Binary alloy on the hcp lattice, with V₁, V₁′, V₃ and Y

The infinite hcp lattice consists of the integer points (x, y, z) with x − y ≡ 0 mod 3 for even z and x − y ≡ 1 mod 3 for odd z, with metric R² = x² + xy + y² + 2z². Each site has an occupation n = 0 or 1, and H = Σ V nᵢnⱼ + Σ Y nᵢnⱼnₖnₗ, counting each pair once, with couplings labelled by symmetry class. A solute atom has n = 1, and a host atom n = 0. Y acts on every image of the regular tetrahedron (2,−1,0), (0,0,0), (1,1,0), (1,0,1) (2 per site).

class | R² | example | pairs per site
1 | 3 | (0,0,0) to (1,1,0), Δz = 0 | 3
1′ | 3 | (0,0,0) to (1,0,1), Δz = ±1 | 3
3 | 8 | (0,0,0) to (0,0,2) | 1

Bound the least energy per site E₀ at each concentration θ from 0 to 1, for (V₁, V₁′, V₃, Y) = (3, 1, −1, −1), (4, 3, −1, 2), (4, −3, −1, 2), (20, 9, 9, 2), (8, 3, 2, −2), (4, 2, 1, −1), (3, −1, 1, 1) and (10, 1, 6, −5).

With spatial averages θ = ⟨n⟩, P = ⟨nᵢnⱼ⟩ and U = ⟨nᵢnⱼnₖnₗ⟩, the energy per site is E = 3V₁P₁ + 3V₁′P₁′ + V₃P₃ + 2YU. An inequality that holds in every state of a small cluster can be averaged over all the cluster's symmetry images. That makes it a linear constraint on these moments in any configuration, periodic or not. Below, a, b, c, … are the values on a cluster's sites, in order, and brackets give the classes of their pairs. Coexisting domains of two structures attain the chord between their points (θ, E). Kanamori's method proves a chord to be E₀ by writing E minus the chord as a sum of nonnegative terms.

For (3, 1, −1, −1), E = 9P₁ + 3P₁′ − P₃ − 2U. A search of periodic cells suggests these structures, with moments (θ, P₁, P₁′, P₃, U):
I: the pure host; (0, 0, 0, 0, 0); E = 0
II: solute atoms only at (0,0,0), (0,2,1), with periods (0,0,2), (2,2,0), (−2,4,0) (8-site cell, D0₁₉ order); (1/4, 0, 0, 1/4, 0); E = −1/4
III: solute atoms only where x + y ≡ 0 mod 3 (6-site cell, space group Cmcm); (1/3, 0, 1/9, 1/3, 0); E = 0
IV: solute atoms only where x + y ≡ 0 mod 2 (4-site cell, B19 order); (1/2, 1/6, 1/6, 1/2, 0); E = 3/2
V: host atoms only where y ≡ 0 mod 3 (6-site cell, space group Cmcm); (2/3, 1/3, 4/9, 2/3, 0); E = 11/3
VI: the pure solute; (1, 1, 1, 1, 1); E = 9

On the pair a (0,0,0), b (0,0,2) [in class 3], L₁ = ⟨b(1−a)⟩ = θ − P₃ ≥ 0.
On the regular tetrahedron a (2,−1,0), b (0,0,0), c (1,1,0), d (1,0,1) [ab, ac, bc in class 1; abcd in U], ⟨3abc(1−d) + ab(1−c) + ac(1−b) + bc(1−a)⟩ = 3P₁ − 3U, so L₂ = P₁ − U ≥ 0.
Chord I–II is exact, as E + θ = L₁ + 2L₂ + 7P₁ + 3P₁′ ≥ 0.
On the regular tetrahedron a (2,−1,0), b (0,0,0), c (1,1,0), d (1,0,1) [ab, ac, bc in class 1; ad, bd, cd in 1′], the integer N = a+b+c+d has ⟨N⟩ = 4θ and ⟨N²⟩ = 4θ + 6P₁ + 6P₁′, so (N−1)(N−2) ≥ 0 gives L₃ = 1 − 4θ + 3P₁ + 3P₁′ ≥ 0.
Chord II–III is exact, as E − (3θ − 1) = L₁ + 2L₂ + L₃ + 4P₁ ≥ 0.
On the sites of L₂, L₄ = ⟨abc(1−d) + (1−a)(1−b)(1−c)⟩ = 1 − 3θ + 3P₁ − U ≥ 0.
Chord III–IV is exact, as E − (9θ − 3) = L₁ + L₃ + 2L₄ ≥ 0.
On the regular tetrahedron a (2,−1,0), b (0,0,0), c (1,1,0), d (1,0,1) [ab, ac, bc in 1; ad, bd, cd in 1′; abcd in U], L₅ = ⟨a(1−b)(1−c)(1−d) + (1−a)(1−c)(1−d) + (1−a)(1−b)(1−d) + (1−a)(1−b)(1−c)⟩ = 3 − 8θ + 3P₁ + 3P₁′ − U ≥ 0.
Chord IV–V is exact, as E − (13θ − 5) = L₁ + 2L₄ + L₅ + U ≥ 0.
On (0,0,0), (1,1,0) [in class 1], L₆ = ⟨(1−a)(1−b)⟩ = 1 − 2θ + P₁ ≥ 0.
Chord V–VI is exact, as E − (16θ − 7) = L₁ + L₄ + L₅ + 3L₆ ≥ 0.

The formation energies E − 9θ are −5/2 (II), −3 (III), −3 (IV) and −7/3 (V). A linear program at fixed θ also bounds E₀, starting from the range that the one-site moment leaves each term alone (Fréchet's inequalities). The table gives its bound at the θ of II, III, IV and V as larger clusters are admitted, and the worst gap there, relative to the 97/81 by which III beats a random arrangement with the same θ, which has E = 97/81.

θ | 1/4 | 1/3 | 1/2 | 2/3 | gap
each term alone (Fréchet) | −3/4 | −1 | −3/2 | 2 | 251%
plus L on ≤ 4 sites | −1/4 | 0 | 3/2 | 11/3 | 0

For (4, 3, −1, 2), E = 12P₁ + 9P₁′ − P₃ + 4U. The candidates are:
I: θ = 0, E = 0
II: θ = 1/4, E = −1/4
III: θ = 1/3, E = 2/3
IV: θ = 1/2, E = 3
V: θ = 2/3, E = 22/3
VII: host atoms only at (0,0,0), (0,2,1), with periods (0,0,2), (2,2,0), (−2,4,0) (8-site cell, D0₁₉ order); (3/4, 1/2, 1/2, 3/4, 0); E = 39/4
VI: θ = 1, E = 24

Chord I–II is exact, as E + θ = L₁ + 12P₁ + 9P₁′ + 4U ≥ 0.
Chord II–III is exact, as E − (11θ − 3) = L₁ + 3L₃ + 3P₁ + 4U ≥ 0.
Chord III–IV is exact, as E − (14θ − 4) = L₁ + 3L₃ + L₄ + 5U ≥ 0.
Chord IV–V is exact, as E − (26θ − 10) = L₁ + L₄ + 3L₅ + 8U ≥ 0.
Chord V–VII is exact, as E − (29θ − 12) = L₁ + 3L₅ + 3L₆ + 7U ≥ 0.
On the regular tetrahedron a (2,−1,0), b (0,0,0), c (1,1,0), d (1,0,1), add these lines, whose means follow the arrows:
  2(a + b + c) → 6θ
  −2(ab + ac + bc) → −6P₁
  −(ad + bd + cd) → −3P₁′
  3abcd → 3U
Over 2⁴ states the least sum is 0, so L₇ = 2θ − 2P₁ − P₁′ + U ≥ 0.
Chord VII–VI is exact, as E − (57θ − 33) = L₁ + (13/2)L₅ + (27/2)L₆ + (21/2)L₇ ≥ 0.
The formation energies E − 24θ are −25/4 (II), −22/3 (III), −9 (IV), −26/3 (V) and −33/4 (VII).

For (4, −3, −1, 2), E = 12P₁ − 9P₁′ − P₃ + 4U. The candidates are:
I: θ = 0, E = 0
III: θ = 1/3, E = −4/3
VIII: solute atoms only where x + y + z ≡ 0 mod 2 (4-site cell, space group Pmmn); (1/2, 1/6, 1/3, 1/2, 0); E = −3/2
V: θ = 2/3, E = −2/3
VII: θ = 3/4, E = 3/4
VI: θ = 1, E = 6

On the sites of L₃, N = a+b+c−d has ⟨N⟩ = 2θ and ⟨N²⟩ = 4θ + 6P₁ − 6P₁′, so N(N−1) ≥ 0 gives L₈ = θ + 3P₁ − 3P₁′ ≥ 0.
Chord I–III is exact, as E + 4θ = L₁ + 3L₈ + 3P₁ + 4U ≥ 0.
Chord III–VIII is exact, as E − (−θ − 1) = L₁ + L₄ + 3L₈ + 5U ≥ 0.
On the regular tetrahedron a (2,−1,0), b (0,0,0), c (1,1,0), d (1,0,1) [ad, bd, cd in class 1′; abcd in U], L₉ = ⟨ad(1−b)(1−c) + d(1−a)(1−c) + d(1−a)(1−b)⟩ = 2θ − 3P₁′ + U ≥ 0.
Chord VIII–V is exact, as E − (5θ − 4) = L₁ + 4L₄ + 3L₉ + 5U ≥ 0.
Chord V–VII is exact, as E − (17θ − 12) = L₁ + 12L₆ + 3L₉ + U ≥ 0.
Chord VII–VI is exact, as E − (21θ − 15) = L₁ + 15L₆ + (3/2)L₇ + (5/2)L₉ ≥ 0.
The formation energies E − 6θ are −10/3 (III), −9/2 (VIII), −14/3 (V) and −15/4 (VII). At θ = 2/3 the linear program's bound, with Fréchet's inequalities always kept, drops from −2/3 to −5/3 without L₉. No other single L matters there.

For (20, 9, 9, 2), E = 60P₁ + 27P₁′ + 9P₃ + 4U. The candidates are:
I: θ = 0, E = 0
IX: solute atoms only where 2x − z ≡ 0 mod 5 (10-site cell, space group C2/c); (1/5, 0, 0, 0, 0); E = 0
X: solute atoms only where y + z ≡ 0 mod 3 (6-site cell, space group C2/c); (1/3, 0, 1/9, 0, 0); E = 3
XI: solute atoms only where 2x − z ≡ 0, 1 mod 5 (10-site cell, space group C2/c); (2/5, 1/15, 2/15, 0, 0); E = 38/5
XII: solute atoms only where 2x + 2y + z ≡ 0, 3 mod 4 (4-site cell, space group C2/m); (1/2, 1/6, 1/4, 0, 0); E = 67/4
XIII: host atoms only where 2x − z ≡ 0, 1 mod 5 (10-site cell, space group C2/c); (3/5, 4/15, 1/3, 1/5, 0); E = 134/5
XIV: host atoms only where y + z ≡ 0 mod 3 (6-site cell, space group C2/c); (2/3, 1/3, 4/9, 1/3, 0); E = 35
XV: host atoms only where 2x − z ≡ 0 mod 5 (10-site cell, space group C2/c); (4/5, 3/5, 3/5, 3/5, 1/5); E = 292/5
VI: θ = 1, E = 100

Chord I–IX is exact, as E = 60P₁ + 27P₁′ + 9P₃ + 4U ≥ 0.
On the triangular bipyramid a (1,0,−1), b (2,−1,0), c (0,0,0), d (1,1,0), e (1,0,1) [bc, bd, cd in 1; ab, ac, ad, be, ce, de in 1′; ae in 3], N = a+b+c+d+e has ⟨N⟩ = 5θ and ⟨N²⟩ = 5θ + 6P₁ + 12P₁′ + 2P₃, so (N−1)(N−2) ≥ 0 gives L₁₀ = 1 − 5θ + 3P₁ + 6P₁′ + P₃ ≥ 0.
Chord IX–X is exact, as E − ((45/2)θ − 9/2) = (9/2)L₁₀ + (93/2)P₁ + (9/2)P₃ + 4U ≥ 0.
Chord X–XI is exact, as E − (69θ − 20) = (31/2)L₄ + (9/2)L₁₀ + (9/2)P₃ + (39/2)U ≥ 0.
On the sites of L₁₀, N = a+b+c+d+e has ⟨N⟩ = 5θ and ⟨N²⟩ = 5θ + 6P₁ + 12P₁′ + 2P₃, so (N−2)(N−3) ≥ 0 gives L₁₁ = 3 − 10θ + 3P₁ + 6P₁′ + P₃ ≥ 0.
Chord XI–XII is exact, as E − ((183/2)θ − 29) = (31/2)L₄ + (9/2)L₁₁ + (9/2)P₃ + (39/2)U ≥ 0.
On the sites of L₁, L₁₂ = ⟨(1−a)(1−b)⟩ = 1 − 2θ + P₃ ≥ 0.
Chord XII–XIII is exact, as E − ((201/2)θ − 67/2) = (31/2)L₄ + (9/2)L₁₁ + (9/2)L₁₂ + (39/2)U ≥ 0.
Chord XIII–XIV is exact, as E − (123θ − 47) = 11L₄ + 9L₅ + 9L₁₂ + 24U ≥ 0.
On the sites of L₁₀, N = a+b+c+d+e has ⟨N⟩ = 5θ and ⟨N²⟩ = 5θ + 6P₁ + 12P₁′ + 2P₃, so (N−3)(N−4) ≥ 0 gives L₁₃ = 6 − 15θ + 3P₁ + 6P₁′ + P₃ ≥ 0.
Chord XIV–XV is exact, as E − ((351/2)θ − 82) = (81/2)L₆ + 4L₉ + (5/2)L₁₂ + (13/2)L₁₃ ≥ 0.
Chord XV–VI is exact, as E − (208θ − 108) = (31/2)L₅ + (105/2)L₆ + (39/2)L₇ + 9L₁₂ ≥ 0.
The formation energies E − 100θ are −20 (IX), −91/3 (X), −162/5 (XI), −133/4 (XII), −166/5 (XIII), −95/3 (XIV) and −108/5 (XV).

For (8, 3, 2, −2), E = 24P₁ + 9P₁′ + 2P₃ − 4U. The candidates are:
I: θ = 0, E = 0
IX: θ = 1/5, E = 0
X: θ = 1/3, E = 1
XI: θ = 2/5, E = 14/5
XII: θ = 1/2, E = 25/4
XIII: θ = 3/5, E = 49/5
XIV: θ = 2/3, E = 38/3
VI: θ = 1, E = 31

Chord I–IX is exact, as E = 4L₂ + 20P₁ + 9P₁′ + 2P₃ ≥ 0.
Chord IX–X is exact, as E − ((15/2)θ − 3/2) = 4L₂ + (3/2)L₁₀ + (31/2)P₁ + (1/2)P₃ ≥ 0.
Chord X–XI is exact, as E − (27θ − 8) = (13/2)L₄ + (3/2)L₁₀ + (1/2)P₃ + (5/2)U ≥ 0.
Chord XI–XII is exact, as E − ((69/2)θ − 11) = (13/2)L₄ + (3/2)L₁₁ + (1/2)P₃ + (5/2)U ≥ 0.
Chord XII–XIII is exact, as E − ((71/2)θ − 23/2) = (13/2)L₄ + (3/2)L₁₁ + (1/2)L₁₂ + (5/2)U ≥ 0.
Chord XIII–XIV is exact, as E − (43θ − 16) = (13/2)L₄ + (1/2)L₁₂ + (3/2)L₁₃ + (5/2)U ≥ 0.
Chord XIV–VI is exact, as E − (55θ − 24) = L₄ + 3L₅ + 12L₆ + 2L₁₂ ≥ 0.
The formation energies E − 31θ are −31/5 (IX), −28/3 (X), −48/5 (XI), −37/4 (XII), −44/5 (XIII) and −8 (XIV).

For (4, 2, 1, −1), E = 12P₁ + 6P₁′ + P₃ − 2U. The candidates are:
I: θ = 0, E = 0
IX: θ = 1/5, E = 0
X: θ = 1/3, E = 2/3
XI: θ = 2/5, E = 8/5
XIII: θ = 3/5, E = 27/5
XIV: θ = 2/3, E = 7
VI: θ = 1, E = 17

Chord I–IX is exact, as E = 2L₂ + 10P₁ + 6P₁′ + P₃ ≥ 0.
Chord IX–X is exact, as E − (5θ − 1) = 2L₂ + L₁₀ + 7P₁ ≥ 0.
Chord X–XI is exact, as E − (14θ − 4) = 3L₄ + L₁₀ + U ≥ 0.
Chord XI–XIII is exact, as E − (19θ − 6) = 3L₄ + L₁₁ + U ≥ 0.
Chord XIII–XIV is exact, as E − (24θ − 9) = 3L₄ + L₁₃ + U ≥ 0.
Chord XIV–VI is exact, as E − (30θ − 13) = 2L₅ + 6L₆ + L₁₂ ≥ 0.
The formation energies E − 17θ are −17/5 (IX), −5 (X), −26/5 (XI), −24/5 (XIII) and −13/3 (XIV).

For (3, −1, 1, 1), E = 9P₁ − 3P₁′ + P₃ + 2U. The candidates are:
I: θ = 0, E = 0
X: θ = 1/3, E = −1/3
XII: θ = 1/2, E = 3/4
XIV: θ = 2/3, E = 2
XV: θ = 4/5, E = 23/5
VI: θ = 1, E = 9

Chord I–X is exact, as E + θ = L₈ + 6P₁ + P₃ + 2U ≥ 0.
On the sites of L₁₀, N = b+c+d−a−e has ⟨N⟩ = θ and ⟨N²⟩ = 5θ + 6P₁ − 12P₁′ + 2P₃, so N(N−1) ≥ 0 gives L₁₄ = 2θ + 3P₁ − 6P₁′ + P₃ ≥ 0.
Chord X–XII is exact, as E − ((13/2)θ − 5/2) = (5/2)L₄ + (1/2)L₁₄ + (1/2)P₃ + (9/2)U ≥ 0.
Chord XII–XIV is exact, as E − ((15/2)θ − 3) = (5/2)L₄ + (1/2)L₁₂ + (1/2)L₁₄ + (9/2)U ≥ 0.
Chord XIV–XV is exact, as E − ((39/2)θ − 11) = (15/2)L₆ + 2L₉ + (1/2)L₁₂ + (1/2)L₁₃ ≥ 0.
Chord XV–VI is exact, as E − (22θ − 13) = 12L₆ + (3/2)L₇ + (1/2)L₉ + L₁₂ ≥ 0.
The formation energies E − 9θ are −10/3 (X), −15/4 (XII), −4 (XIV) and −13/5 (XV).

For (10, 1, 6, −5), E = 30P₁ + 3P₁′ + 6P₃ − 10U. The candidates are:
I: θ = 0, E = 0
IX: θ = 1/5, E = 0
X: θ = 1/3, E = 1/3
XI: θ = 2/5, E = 12/5
XII: θ = 1/2, E = 23/4
XIII: θ = 3/5, E = 51/5
VI: θ = 1, E = 29

Chord I–IX is exact, as E = 10L₂ + 20P₁ + 3P₁′ + 6P₃ ≥ 0.
Chord IX–X is exact, as E − ((5/2)θ − 1/2) = 10L₂ + (1/2)L₁₀ + (37/2)P₁ + (11/2)P₃ ≥ 0.
On the sites of L₇, add:
  −(a + b + c + d) → −4θ
  ab + ac + bc → 3P₁
  ad + bd + cd → 3P₁′
  −3abcd → −3U
Over 2⁴ states the least sum is −1, so L₁₅ = 1 − 4θ + 3P₁ + 3P₁′ − 3U ≥ 0.
Chord X–XI is exact, as E − (31θ − 10) = 9L₄ + L₁₅ + 6P₃ + 2U ≥ 0.
On the triangular bipyramid a (1,0,−1), b (2,−1,0), c (0,0,0), d (1,1,0), e (1,0,1), add:
  −2(a + e) − 3(b + c + d) → −13θ
  2(bc + bd + cd) → 6P₁
  ab + ac + ad + be + ce + de → 6P₁′
  ae → P₃
  −2(abcd + bcde) → −4U
Over 2⁵ states the least sum is −4, so L₁₆ = 4 − 13θ + 6P₁ + 6P₁′ + P₃ − 4U ≥ 0.
Chord XI–XII is exact, as E − ((67/2)θ − 11) = (28/3)L₄ + (1/3)L₁₁ + (1/6)L₁₆ + (11/2)P₃ ≥ 0.
Chord XII–XIII is exact, as E − ((89/2)θ − 33/2) = (28/3)L₄ + (1/3)L₁₁ + (11/2)L₁₂ + (1/6)L₁₆ ≥ 0.
Chord XIII–VI is exact, as E − (47θ − 18) = 9L₄ + L₅ + 6L₁₂ ≥ 0.
The formation energies E − 29θ are −29/5 (IX), −28/3 (X), −46/5 (XI), −35/4 (XII) and −36/5 (XIII).

The searches whose results were kept took 0.8 s.